The order of the levels of a sum of two powers

In the continuum in three dimensions, H = −∇² + V(r) (ħ = 1, mass ½), with V(r) = √r − 4/r. A level's label starts with its number of radial nodes plus one. In what order do the lowest levels come, and how short a proof does each step have?

Bounds are rounded outwards (lower ones down, upper ones up), and each staircase's heights away from the curve that it bounds, sometimes with an extra margin. Gaps between levels come from the printed numbers.

At a fixed energy ε, w = √r times the radial function obeys w″ = Qw in the variable ln r, with Q = (ℓ + ½)² + r²(V − ε). By Sturm's theorem its zeros count the sector's levels below ε, and raising Q can only remove zeros. So a staircase above Q can prove that one level is below ε, and a staircase below Q that the next is above. The table lists consecutive levels from a validated integration, with the running number of states, not counting spin. It then gives the uncertified kinetic energy, the gap to the next level, between the middles of their intervals and relative to the lower one's kinetic energy, a separating ε, and the fewest steps found for the two staircases, with at most 60 each and round radii.

level | E between | states | ⟨T⟩ | gap | ε | steps
1s | −3.181 and −3.180 | 1 | 4.39 | 82% | −0.1 | 4 + 3
1p | 0.434 and 0.435 | 4 | 1.60 | 9.1% | 0.48 | 54 + 52
2s | 0.580 and 0.581 | 5 | 1.67 | 54% | 1.2 | 8 + 3
1d | 1.484 and 1.485 | 10 | 1.15 | 14% | 1.56 | 18 + 26
2p | 1.645 and 1.646 | 13 | 1.21 | 9.0% | – | none found
3s | 1.754 and 1.755 | 14 | 1.26 | 26% | 1.98 | 20 + 6
1f | 2.079 and 2.080 | 21 | 1.02 | 15% | 2.15 | 14 + 20
2d | 2.230 and 2.231 | 26 | 1.06 | 12% | 2.3 | 28 + 46
3p | 2.361 and 2.362 | 29 | 1.11 | – | – | –

Two of these pairs of staircases are written out below. On a step of height ±k², let a be k times its length in ln r. Then y = w′/w becomes k(y + k tanh a)/(k + y tanh a) for +k², and k(y − k tan a)/(k + y tan a) for −k². A finite first step starts w at y = k, and the last step adds a zero if it's entered with y < −k. A wall is an infinitely high step, which starts w at zero or ends the count. Each row gives the radius where a step ends, its height (proved in interval arithmetic), a, the new y and the zeros so far. The proof itself uses unrounded a and y.

For 3s < 1.98, Q = 0.25 − 4r − 1.98r² + r^(5/2), and a staircase above Q must give at least three zeros:
r | height | a | y | zeros
0.039 | 0.3 | – | 0.5477 | 0
0.087 | 0.1 | 0.2537 | 0.4379 | 0
0.155 | −0.1 | 0.1826 | 0.3022 | 0
0.205 | −0.4 | 0.1768 | 0.1743 | 0
0.265 | −0.6 | 0.1989 | 0.01741 | 0
0.35 | −0.9 | 0.2639 | −0.2378 | 0
0.45 | −1.3 | 0.2865 | −0.6113 | 0
0.58 | −1.8 | 0.3405 | −1.296 | 0
1.2 | −2.4 | 1.126 | 6.015 | 1
1.55 | −5.8 | 0.6164 | 1.556 | 1
1.8 | −7.7 | 0.4149 | 0.2674 | 1
2.15 | −9 | 0.5330 | −1.428 | 1
3.2 | −10.7 | 1.301 | 22.95 | 2
4.7 | −14.3 | 1.454 | −0.1747 | 2
5.3 | −11.8 | 0.4127 | −1.717 | 2
5.8 | −8.5 | 0.2628 | −2.972 | 2
6.4 | −2.8 | 0.1647 | −4.613 | 2
7.3 | 9.6 | 0.4077 | −8.043 | 2
9.2 | 52.6 | 1.678 | 37.44 | 3
∞ | wall | – | – | 3

For 1f > 1.98, Q = 12.25 − 4r − 1.98r² + r^(5/2), and a staircase below Q must give no zeros:
r | height | a | y | zeros
1.8 | 2.98 | – | 1.726 | 0
2.4 | 0.16 | 0.1151 | 1.186 | 0
2.95 | −1.84 | 0.2799 | 0.6361 | 0
5.6 | −3.44 | 1.189 | −2.148 | 0
6.9 | 1.96 | 0.2923 | −3.102 | 0
∞ | 15.44 | – | k ≈ 3.929 | 0

For 1f < 2.15, Q = 12.25 − 4r − 2.15r² + r^(5/2), and a staircase above Q must give at least one zero:
r | height | a | y | zeros
1.4 | 12.26 | – | 3.501 | 0
1.9 | 4.76 | 0.6663 | 2.466 | 0
2.3 | 1.87 | 0.2613 | 1.928 | 0
2.65 | −0.3 | 0.07759 | 1.480 | 0
3 | −2.01 | 0.1759 | 1.036 | 0
3.4 | −3.51 | 0.2345 | 0.5197 | 0
3.8 | −4.88 | 0.2457 | −0.03233 | 0
4.9 | −5.82 | 0.6133 | −1.747 | 0
5.4 | −4.28 | 0.2010 | −2.619 | 0
6 | −0.96 | 0.1032 | −3.763 | 0
6.7 | 5.14 | 0.2502 | −5.406 | 0
7.7 | 18.5 | 0.5983 | −9.498 | 0
10 | 73.48 | 2.240 | 13.44 | 1
∞ | wall | – | – | 1

For 2d > 2.15, Q = 6.25 − 4r − 2.15r² + r^(5/2), and a staircase below Q must give at most one zero:
r | height | a | y | zeros
0.79 | 2.3 | – | 1.517 | 0
1.05 | 0.8 | 0.2545 | 1.223 | 0
1.25 | −0.4 | 0.1103 | 0.9496 | 0
1.4 | −1.3 | 0.1292 | 0.7231 | 0
1.55 | −2.2 | 0.1510 | 0.4632 | 0
1.7 | −3 | 0.1600 | 0.1760 | 0
1.85 | −3.9 | 0.1670 | −0.1545 | 0
2 | −4.7 | 0.1690 | −0.5309 | 0
2.2 | −5.8 | 0.2295 | −1.153 | 0
2.45 | −7.1 | 0.2868 | −2.222 | 0
2.8 | −8.7 | 0.3939 | −5.020 | 0
5.3 | −12.4 | 2.247 | −0.2273 | 1
5.8 | −10.7 | 0.2949 | −1.247 | 1
6.2 | −8.3 | 0.1921 | −1.974 | 1
6.6 | −5.5 | 0.1466 | −2.650 | 1
7 | −1.9 | 0.08111 | −3.273 | 1
7.5 | 2.5 | 0.1091 | −4.001 | 1
8.2 | 9.3 | 0.2721 | −4.898 | 1
9.6 | 21.4 | 0.7292 | −5.921 | 1
∞ | 55.2 | – | k ≈ 7.430 | 1